Ising model on the hcp lattice, with J₁, J₁′, W and h

The infinite hcp lattice consists of the integer points (x, y, z) with x − y ≡ 0 mod 3 for even z and x − y ≡ 1 mod 3 for odd z, with metric R² = x² + xy + y² + 2z². Each site has a spin σ = ±1, and H = Σ J σᵢσⱼ + Σ W σᵢσⱼσₖ − Σ h σᵢ, counting each pair once, with couplings labelled by symmetry class. W acts on every image of the equilateral triangle (0,0,0), (1,1,0), (−1,2,0) (1 per site).

class | R² | example | pairs per site
1 | 3 | (0,0,0) to (1,1,0), Δz = 0 | 3
1′ | 3 | (0,0,0) to (1,0,1), Δz = ±1 | 3

Bound the ground-state energy per site, E₀, for (J₁, J₁′, W, h) = (5, −5, 1, 7), (3, 1, −1, 14), (4, −2, −2, 1), (3, 1, 1, 2) and (10, 11, 1, 42).

With spatial averages M = ⟨σ⟩, C = ⟨σᵢσⱼ⟩ and T = ⟨σᵢσⱼσₖ⟩, the energy per site is E = 3J₁C₁ + 3J₁′C₁′ + WT − hM. An inequality that holds in every state of a small cluster can be averaged over all the cluster's symmetry images. That makes it a linear constraint on these moments in any configuration, periodic or not. Below, a, b, c, … are the values on a cluster's sites, in order, and brackets give the classes of their pairs. Each step adds a constraint that the last optimum violates, and minimizes E again. The steps were picked from a wider search, with the final certificate known.

For (5, −5, 1, 7), E = −7M + 15C₁ − 15C₁′ + T. Term by term, E ≥ −38 at the moments (M, C₁, C₁′, T) = (1, −1, 1, −1).
On the pair a (0,0,0), b (1,1,0) [in class 1], L₁ = ⟨(1−a)(1−b)⟩ = 1 − 2M + C₁ ≥ 0. It was −2 at the last optimum; now linear programming gives E ≥ −31 at (0, −1, 1, −1).
On the equilateral triangle a (0,0,0), b (1,1,0), c (1,0,1) [ab in class 1; ac, bc in 1′], ⟨(a+b−c)²⟩ = 3 + 2C₁ − 4C₁′ ≥ 1, as the sum is odd, so L₂ = 1 + C₁ − 2C₁′ ≥ 0. It was −2; now E ≥ −16 at (0, −1, 0, −1).
On (0,0,0), (1,1,0), (−1,2,0) [all pairs in class 1], (a+b+c)² ≥ 1 gives L₃ = 1 + 3C₁ ≥ 0. It was −2; now E ≥ −40/3 at (1/3, −1/3, 1/3, −1).
On the regular tetrahedron a (2,−1,0), b (0,0,0), c (1,1,0), d (1,0,1) [ab, ac, bc in 1; ad, bd, cd in 1′], ⟨(a+b+c−d−1)²⟩ = 5 − 4M + 6C₁ − 6C₁′ ≥ 1, so L₄ = 2 − 2M + 3C₁ − 3C₁′ ≥ 0. It was −2/3; now E ≥ −11 at (0, −1/3, 1/3, −1).
On (0,0,0), (1,1,0), (−1,2,0) [all pairs in class 1; abc in T], L₅ = ⟨(1+a)(1+b)(1+c)⟩ = 1 + 3M + 3C₁ + T ≥ 0. It was −1; now E ≥ −74/7 at (1/7, −1/7, 3/7, −1).
The certificate is E + 74/7 = (9/7)L₂ + (29/7)L₄ + (3/7)L₅ + (4/7)(1 + T), in which no term is negative. From above, a search of periodic cells suggests σ = −1 only where 2x − 4y + 7z ≡ 0, 1, 2, 3, 6, 11 mod 14 (14-site cell). Per cell 24 of 42 and 12 of 42 pairs are antiparallel, which matches the optimum, so E₀ = −74/7.
Relative to the ordering energy (a uniformly random configuration’s energy minus this one’s), 74/7, the gap went 259%, 193%, 51%, 26%, 4.1%, 0, and dropping one constraint reopens it to 9.7% (L₂), 26% (L₄) or 4.1% (L₅). For general couplings the multipliers are (−9J₁ − 15J₁′ − 3h)/7 on L₂, (6J₁ + 3J₁′ + 2h)/7 on L₄, (4J₁ + 2J₁′ − h)/7 on L₅ and (7W + h − 4J₁ − 2J₁′)/7 on (1 + T). Varying h alone, the proof holds for 3 ≤ h ≤ 10. Below 3 the structure is beaten by σ = −1 only where x + y + z ≡ 0 mod 2 (4-site cell), with moments (0, −1/3, 1/3, 0). Above 10 it is beaten by σ = −1 only where y ≡ 0 mod 3 (6-site cell), with moments (1/3, −1/3, 1/9, −1).

For (3, 1, −1, 14), E = −14M + 9C₁ + 3C₁′ − T. With L₁ to L₅, E ≥ −35/3 at (1/3, −1/3, −1, 1).
On the sites of L₂, (a+b+c)² ≥ 1 gives L₆ = 1 + C₁ + 2C₁′ ≥ 0. It was −4/3; now E ≥ −29/3 at (1/3, −1/3, −1/3, 1).
On the sites of L₅, L₇ = ⟨(1−a)(1−b)(1−c)⟩ = 1 − 3M + 3C₁ − T ≥ 0. It was −2; now E ≥ −9 at (1, 1, −1, 1).
On (0,0,0), (1,0,1) [in class 1′], L₈ = ⟨(1−a)(1−b)⟩ = 1 − 2M + C₁′ ≥ 0. It was −2; now E ≥ −23/3 at (1/3, −1/3, −1/3, −1).
On the sites of L₄, ⟨(a+b+c+d−1)²⟩ = 5 − 8M + 6C₁ + 6C₁′ ≥ 1, so L₉ = 2 − 4M + 3C₁ + 3C₁′ ≥ 0. It was −4/3; now E ≥ −13/2 at (1/2, 0, 0, −1/2).
The certificate is E + 13/2 = (27/8)L₁ + L₇ + (3/8)L₈ + (7/8)L₉. Take σ = −1 only at (0,0,0), (0,2,1), with periods (0,0,2), (2,2,0), (−2,4,0) (8-site cell, D0₁₉ order). Per cell 12 of 24 and 12 of 24 pairs are antiparallel, which matches the optimum, so E₀ = −13/2.
Relative to the ordering energy, 13/2, the gap went 79%, 49%, 38%, 18%, 0, and dropping one constraint reopens it to 14% (L₁), 28% (L₇), 7.7% (L₈) or 18% (L₉). The simpler choice of σ = −1 only where y ≡ 0 mod 3 (6-site cell) has moments (1/3, −1/3, 1/9, −1), so the certificate's nonzero term is L₈ = 4/9, and it lies (3/8)·(4/9) = 1/6 above the lower bound.

For (4, −2, −2, 1), E = −M + 12C₁ − 6C₁′ − 2T. With L₁ to L₉, E ≥ −23/3 at (−1/3, −1/3, 1/3, 1).
On the sites of L₄, ⟨(a+b+c−d+1)²⟩ = 5 + 4M + 6C₁ − 6C₁′ ≥ 1, so L₁₀ = 2 + 2M + 3C₁ − 3C₁′ ≥ 0. It was −2/3; now E ≥ −19/3 at (−1/3, −1/3, 1/9, 1).
The certificate is E + 19/3 = (1/3)L₃ + (5/3)L₇ + 2L₁₀ + (1/3)(1 − T). Take σ = +1 only where x + y ≡ 0 mod 3 (6-site cell). Per cell 12 of 18 and 8 of 18 pairs are antiparallel, which matches the optimum, so E₀ = −19/3.
Relative to the ordering energy, 19/3, the gap went 21%, 0, and dropping one constraint reopens it to 26% (L₇) or 21% (L₁₀). Dropping just L₃ costs nothing. As C₁′ = 1/9 + (5/9)L₃ − (2/9)L₇ − (1/3)L₁₀ + (2/9)(1 − T), any configuration within ε of E₀ has 1/9 − (1/6)ε ≤ C₁′ ≤ 1/9 + (5/3)ε.

For (3, 1, 1, 2), E = −2M + 9C₁ + 3C₁′ + T. With L₁ to L₁₀, E ≥ −13/3 at (1/3, −1/3, 1/9, −1).
The certificate is E + 13/3 = (4/3)L₃ + (2/3)L₅ + L₉ + (1/3)(1 + T). Take σ = −1 only where y ≡ 0 mod 3 (6-site cell). Per cell 12 of 18 and 8 of 18 pairs are antiparallel, which matches the optimum, so E₀ = −13/3.
Relative to the ordering energy, 13/3, dropping one constraint reopens the gap to 15% (L₅) or 31% (L₉). Dropping just L₃ costs nothing. For general couplings the multipliers are (3J₁ − 7J₁′ + h)/3 on L₃, (4J₁′ − h)/3 on L₅, J₁′ on L₉ and (3W + h − 4J₁′)/3 on (1 + T). Varying W alone, the proof holds for W ≥ 2/3. Below 2/3 the structure is beaten by σ = −1 only where x + y ≡ 0 mod 2 (4-site cell, B19 order), with moments (0, −1/3, −1/3, 0).

For (10, 11, 1, 42), E = −42M + 30C₁ + 33C₁′ + T. With L₁ to L₁₀, E ≥ −116/5 at (1/5, 1/5, −3/5, −1).
On a (2,−1,0), b (0,0,0), c (3,0,0), d (1,1,0), e (−1,2,0), f (2,2,0), g (0,3,0), k (1,0,1), l (2,1,1), m (0,2,1), add these lines, whose means follow the arrows:
  −(a + b + c + e + f + g) − 2(k + l + m) − 7d → −19M
  2(ab + cf + eg) + ad + bd + cd + de + df + dg − (ac + be + fg) → 9C₁
  2(ak + bk + cl + dk + dl + dm + em + fl + gm) → 18C₁′
  acd + bde + dfg → 3T
Over 2¹⁰ states the least sum is −13, so L₁₁ = 13 − 19M + 9C₁ + 18C₁′ + 3T ≥ 0. It was −14/5; now E ≥ −290/13 at (1/13, −5/39, −17/39, −11/13).
On a (2,−1,0), b (0,0,0), c (3,0,0), d (1,1,0), e (−1,2,0), f (2,2,0), g (0,3,0), k (1,0,1), l (−1,1,1), m (2,1,1), o (0,2,1), p (1,3,1), add:
  −3(a + b + c + e + f + g) − 6(k + m + o) − 15d → −51M
  6(ab + cf + eg + km + ko + mo) + 3(ad + bd + cd + de + df + dg) − 3ac → 51C₁
  12(dk + dm + do) + 6(ak + bk + cm + eo + fm + go) + 3(bl + el + fp + gp) → 84C₁′
  ae + af + bc + bg + cg + ef − 3(kp + lm) → 0, in a further class 4′, with R² = 9
  3(acd + bde + dfg + klo + mop) → 15T
Over 2¹² states the least sum is −53, so L₁₂ = 53 − 51M + 51C₁ + 84C₁′ + 15T ≥ 0. It was −88/13; now E ≥ −1136/51 at (3/17, 7/51, −29/51, −11/51).
On a cluster of 12 sites, optimized weights (not listed), checked on all 2¹² states, give L₁₃ = 59 − 69M + 57C₁ + 96C₁′ + 9T ≥ 0. It was −32/17; now E ≥ −334/15 at (1/5, 1/15, −7/15, −7/15).
The certificate is E + 334/15 = (179/20)L₉ + (3/10)L₁₁ + (1/240)L₁₂ + (1/240)L₁₃. Take σ = −1 only where 4x − y ≡ 0, 3, 7, 10, 16, 18 mod 24 (16-site cell). Per cell 24 of 48 and 32 of 48 pairs are antiparallel, and the moments are (1/4, 0, −1/3, −3/4), so −334/15 ≤ E₀ ≤ −89/4. The gap, (1/240)·1 + (1/240)·3 = 1/60, comes from L₁₂ = 1 and L₁₃ = 3. The search did not close it.
Relative to the ordering energy, 89/4, the gap went 4.3%, 0.26%, 0.11%, 0.075%, and dropping one constraint widens it to 20% (L₉), 1.6% (L₁₁), 0.16% (L₁₂) or 0.11% (L₁₃). The simpler choice of σ = −1 only at (0,0,0), (0,2,1), with periods (0,0,2), (2,2,0), (−2,4,0) (8-site cell, D0₁₉ order) has moments (1/2, 0, 0, −1/2), so the certificate's nonzero terms are L₁₁ = 2, L₁₂ = 20 and L₁₃ = 20, and it lies (3/10)·2 + (1/240)·20 + (1/240)·20 = 23/30 above the lower bound.

The searches whose results were kept took 2 s.